A trapped atom with Weyl spin–orbit coupling

A spin-½ particle in three continuum dimensions has H = ½p² + ½r² + 1.5σ·p + 0.1σ·L, with Pauli matrices σ and ħ = m = 1. Enclose E, the lowest level of total angular momentum J = 1/2.

Bounds, including intermediate ones, are rounded outwards (lower ones down, upper ones up). Relative gaps and percentages come from the printed numbers.

The oscillator states (n, ℓ) in this sector have ℓ = 0 or 1, and energy 2n + ℓ + 3/2. On them σ·L = 0 and −2. The term in σ·p joins (n, 0) to (n, 1), with the squared element 2.25(n + 3/2), and (n, 1) to (n + 1, 0), with 2.25(n + 1). The sector is a chain with energies aᵢ and bonds bᵢ from i to i + 1:
i | n, ℓ | aᵢ | bᵢ²
0 | 0, 0 | 1.5 | 3.375
1 | 0, 1 | 2.3 | 2.25
2 | 1, 0 | 3.5 | 5.625
3 | 1, 1 | 4.3 | 4.5
4 | 2, 0 | 5.5 | 7.875
5 | 2, 1 | 6.3 | 6.75
6 | 3, 0 | 7.5 | 81/8
7 | 3, 1 | 8.3 | 9
8 | 4, 0 | 9.5 | 99/8
9 | 4, 1 | 10.3 | 11.25
10 | 5, 0 | 11.5 | 14.625
11 | 5, 1 | 12.3 | 13.5

Cutting the chain gives upper bounds. For lower bounds, Cauchy–Schwarz trades each bond b of the tail for shifts −w and −b²/w of its two sites. If the tail then stays above ε, there are at most as many levels below ε as negative pivots dᵢ = aᵢ − ε − bᵢ²/dᵢ₊₁.

Keep 5 sites, with w alternating between 1.5 and 1.2 from b₄ on. Site 5 becomes 6.3 − 1.2 − 7.875/1.5 ≥ −0.150, and site 6 becomes 7.5 − 1.5 − 6.75/1.2 ≥ 0.375. Every two sites these rise by 0.50 and 0.13. At ε = −0.411:
  d₄ = 5.911 − 1.5 ≈ 4.41
  d₃ = 4.711 − 4.5/4.41 ≈ 3.691
  d₂ = 3.911 − 5.625/3.691 ≈ 2.387
  d₁ = 2.711 − 2.25/2.387 ≈ 1.7684
  d₀ = 1.911 − 3.375/1.7684 ≈ 0.0025
With no negative pivots, E ≥ −0.411. The plain cut at ε = −0.394 has
  d₄ = 5.894
  d₃ = 4.694 − 4.5/5.894 ≈ 3.93051
  d₂ = 3.894 − 5.625/3.93051 ≈ 2.46289
  d₁ = 2.694 − 2.25/2.46289 ≈ 1.78044
  d₀ = 1.894 − 3.375/1.78044 ≈ −0.0016
With one negative pivot, E ≤ −0.394.

Keep 10 sites, with w alternating between 1.2 and 1.3 from b₉ on. Site 10 becomes 11.5 − 1.3 − 11.25/1.2 ≥ 0.8250000, and site 11 becomes 12.3 − 1.2 − 14.625/1.3 ≥ −0.1500000. Every two sites these rise by 0.13 and 0.27. At ε = −0.4084354:
  d₉ = 10.7084354 − 1.2 ≈ 9.5084354
  d₈ = 9.9084354 − (99/8)/9.5084354 ≈ 8.6069594495
  d₇ = 8.7084354 − 9/8.6069594495 ≈ 7.6627699646
  d₆ = 7.9084354 − (81/8)/7.6627699646 ≈ 6.5871116428
  d₅ = 6.7084354 − 6.75/6.5871116428 ≈ 5.6837070568
  d₄ = 5.9084354 − 7.875/5.6837070568 ≈ 4.5228960115
  d₃ = 4.7084354 − 4.5/4.5228960115 ≈ 3.7134976458
  d₂ = 3.9084354 − 5.625/3.7134976458 ≈ 2.3936909363
  d₁ = 2.7084354 − 2.25/2.3936909363 ≈ 1.7684644264
  d₀ = 1.9084354 − 3.375/1.7684644264 ≈ 0.000000065
With no negative pivots, E ≥ −0.4084354. The plain cut at ε = −0.4084337 has
  d₉ = 10.7084337
  d₈ = 9.9084337 − (99/8)/10.708434 ≈ 8.7528025
  d₇ = 8.7084337 − 9/8.7528025 ≈ 7.6801916
  d₆ = 7.9084337 − (81/8)/7.6801916 ≈ 6.5901072
  d₅ = 6.7084337 − 6.75/6.5901072 ≈ 5.68417115
  d₄ = 5.9084337 − 7.875/5.68417115 ≈ 4.52300744
  d₃ = 4.7084337 − 4.5/4.52300744 ≈ 3.71352046
  d₂ = 3.9084337 − 5.625/3.71352046 ≈ 2.39369854
  d₁ = 2.7084337 − 2.25/2.39369854 ≈ 1.76846571
  d₀ = 1.9084337 − 3.375/1.76846571 ≈ −0.00000025
With one negative pivot, E ≤ −0.4084337.

In exact arithmetic, with gaps relative to the oscillator energy 1:
sites | first w | lower | upper | relative gap | seconds
1 | 2.1 | −0.7 | 1.6 | 2.3 | 0.03
2 | 1.2 | −0.55 | 0.02 | 0.57 | 0.03
3 | 1.6 | −0.43 | −0.24 | 0.19 | 0.03
4 | 1.2 | −0.423 | −0.361 | 0.062 | 0.03
5 | 1.5 | −0.411 | −0.394 | 0.017 | 0.03
6 | 1.2 | −0.4091 | −0.4056 | 0.0035 | 0.04
8 | 1.2 | −0.408450 | −0.408353 | 9.7e-5 | 0.04
10 | 1.2 | −0.4084354 | −0.4084337 | 1.7e-6 | 0.04
12 | 1.2 | −0.408435164 | −0.408435146 | 1.8e-8 | 0.03

The eigenstate's weights on sites 0 to 9 are about 0.3670, 0.3960, 0.1555, 0.0634, 0.0140, 0.0034, 5.3e-4, 9.1e-5, 1.1e-5 and 1.5e-6 (uncertified). Second-order perturbation theory from site 0 gives 1.5 − 3.375/0.8 ≈ −2.719, which is below the best lower bound by 231% of 1.

The lowest level at four values of J:
J | without σ·p | lower | upper
1/2 | 1.5 | −0.40844 | −0.40843
3/2 | 2.6 | 0.09532 | 0.09533
5/2 | 3.7 | 0.68253 | 0.68254
7/2 | 4.8 | 1.32004 | 1.32005
Of these, J = 1/2 is the lowest.